Handy–Bessis bounds for a symmetric top in the potential 40 cos θ + cos²θ, with M = 3 and K = −2

A symmetric top, whose axis is at an angle θ to a field, has H = J² + V with V = 40 cos θ + cos²θ. Energies are in units of the rotational constant B, and leave out the constant (A − B)K². The angular momentum is M = 3 about the field and K = −2 about the axis, and J is not truncated. Bound the lowest level of this sector, E₀.

Bounds, including derived ones, are rounded outwards (lower ones down, upper ones up). Widths and widening factors come from the printed numbers, and keep two significant digits.

Let z = cos θ, with a prime for d/dz. The lowest state has no node, so μₜ = ∫zᵗ Gψ dz, with G = (1 − z)^(5/2) (1 + z)^(1/2), are the moments of a positive measure. For a test function Gh, (H − E)Gh = GR with
  R = (z² − 1)h″ + (8z + 4)h′ + (z² + 40z + 12 − E)h.
At E = E₀, ∫GRψ dz = 0. Taking h = zᵗ gives
  μₜ₊₂ + 40μₜ₊₁ + [(t + 3)(t + 4) − E]μₜ + 4tμₜ₋₁ − t(t − 1)μₜ₋₂ = 0
With μ₀ = 1, in terms of E and μ₁,
  μ₂ = −12 + E − 40μ₁
  μ₃ = 476 − 40E + 1580μ₁ + Eμ₁
  μ₄ = −18678 + 1558E + E² − 62008μ₁ − 80Eμ₁
  μ₅ = 727272 − 60176E − 80E² + 2414446μ₁ + 4738Eμ₁ + E²μ₁
  μ₆ = −28052672 + 2301766E + 4702E² + E³ − 93131152μ₁ − 247064Eμ₁ − 120E²μ₁

Their Hankel matrix must be positive, also when weighted by 1 − z². For instance,
  μ₂ − μ₁² = −12 + E − 40μ₁ − μ₁² ≥ 0
  μ₂μ₄ − μ₃² = −2440 + 706E − 54E² + E³ − 12944μ₁ + 2080Eμ₁ − 40E²μ₁ − 16080μ₁² + 40Eμ₁² − E²μ₁² ≥ 0
Where that fails, some h has R > 0, which the integral above forbids at E₀. At E = −18,
  h = z² + z + 0.43
  h′ = 2z + 1
  h″ = 2
  R = z⁴ + 41z³ + 88.43z² + 63.2z + 14.9
R is positive for −1 < z < 1, with minimum 0.085 at z ≈ −0.616. As h > 0 too, the local energy E + R/h exceeds E, and E₀ > −18 (Barta).
At E = −15.34,
  h = z⁴ + z³ + 1.1z² + 0.15z + 0.094
  h′ = 4z³ + 3z² + 2.2z + 0.15
  h″ = 12z² + 6z + 2.2
  R = z⁶ + 41z⁵ + 112.44z⁴ + 117.49z³ + 55.968z² + 11.861z + 0.96996
R is positive for −1 < z < 1, with minimum 0.014 at z ≈ −0.728. Also h > 0, so E₀ > −15.34.
At E = −10,
  h = −z² + z + 0.4
  h′ = −2z + 1
  h″ = −2
  R = −z⁴ − 39z³ + 0.4z² + 38z + 14.8
R is positive for −1 < z < 1, with minimum 0.39 at z ≈ −0.572. Here h changes sign at z ≈ −0.306. Kept only where h < 0, so that hR < 0, the test function is a trial state of energy below E, so E₀ < −10.
At E = −14.9,
  h = −z⁴ + z³ + 0.7z − 0.03
  h′ = −4z³ + 3z² + 0.7
  h″ = −12z² + 6z
  R = −z⁶ − 39z⁵ − 30.9z⁴ + 41.6z³ + 51.97z² + 17.23z + 1.993
R is positive for −1 < z < 1, with minimum 0.027 at z ≈ −0.787. Here h changes sign at z ≈ 0.0428, so E₀ < −14.9.
The table has the best bounds found as more moments are used, each with an exactly checked h. Diagonalization guides the search for E. The interval's width is relative to the first excitation energy in this sector, E₁ − E₀ ≈ 17.2.

moments up to | matrix size | E₀ | width | seconds
z² | 2 | [−27.1, 53.3] | 4.7 | 0.04
z⁴ | 3 | [−17.5, −10.8] | 0.39 | 0.03
z⁶ | 4 | [−15.30, −14.99] | 0.018 | 0.04
z⁸ | 5 | [−15.1798, −15.1735] | 3.7×10⁻⁴ | 0.05
z¹⁰ | 6 | [−15.177418, −15.177352] | 3.8×10⁻⁶ | 0.05
z¹² | 7 | [−15.1773936, −15.1773932] | 2.3×10⁻⁸ | 0.06

With moments up to z⁶: leaving out the matrix weighted by 1 − z² widens the interval to [−251.3, −14.75], by a factor of 760.

E₀ is concave in the coefficient of z² in V, with slope ⟨z²⟩. The same method gives E₀ ≥ −15.368494 at 0.7 and E₀ ≥ −14.986722 at 1.3. The chords to E₀ ≤ −15.1773932 at 1 put ⟨z²⟩ in [0.6355, 0.6371], and diagonalization gives 0.6363.

Perturbation theory about the free top multiplies its lowest state by 1 + h₁ + h₂ + …, with
  h₁ = (−89z − z²)/18
  h₂ = (30865z + 232880z² + 5094z³ + 27z⁴)/21384
Its partial sums, of the terms as rounded, compare with the best bounds on E₀ as follows.

order | energy term | sum | (sum − nearer bound)/(E₁ − E₀)
0 and 1 | −23/3 ≈ −7.667 | −7.667 | 0.44
2 | −28525/1782 ≈ −16.007 | −23.674 | −0.49
3 | ≈ 16.202 | −7.472 | 0.45
4 | ≈ −7.835 | −15.307 | −0.0075
5 | ≈ −17.202 | −32.509 | −1.0
6 | ≈ 52.482 | 19.973 | 2.0

Let E* be the lowest level for M = 4. With test functions (1 − z)³ (1 + z) h,
  R = (z² − 1)h″ + (10z + 4)h′ + (z² + 40z + 20 − E)h
  μₜ₊₂ + 40μₜ₊₁ + [(t + 4)(t + 5) − E]μₜ + 4tμₜ₋₁ − t(t − 1)μₜ₋₂ = 0
  μ₂ = −20 + E − 40μ₁
  μ₃ = 796 − 40E + 1570μ₁ + Eμ₁
  μ₄ = −30998 + 1538E + E² − 61128μ₁ − 80Eμ₁
At E = −3.05,
  h = z⁴ + 0.5z³ + 0.9z² − 0.15z + 0.12
  h′ = 4z³ + 1.5z² + 1.8z − 0.15
  h″ = 12z² + 3z + 1.8
  R = z⁶ + 40.5z⁵ + 95.95z⁴ + 81.375z³ + 28.665z² + 4.0425z + 0.366
R is positive for −1 < z < 1, with minimum 0.0056 at z ≈ −0.647. Also h > 0, so E* > −3.05.
At E = −2.6,
  h = −z⁴ + 2z³ + 1.3z − 0.12
  h′ = −4z³ + 6z² + 1.3
  h″ = −12z² + 12z
  R = −z⁶ − 38z⁵ + 5.4z⁴ + 102.5z³ + 87.88z² + 25.58z + 2.488
R is positive for −1 < z < 1, with minimum 0.031 at z ≈ −0.731. Here h changes sign at z ≈ 0.0912, so E* < −2.6.
Moments up to z¹² put E* in [−2.8536101, −2.8536097], and E* − E₀ in [12.3237831, 12.3237839].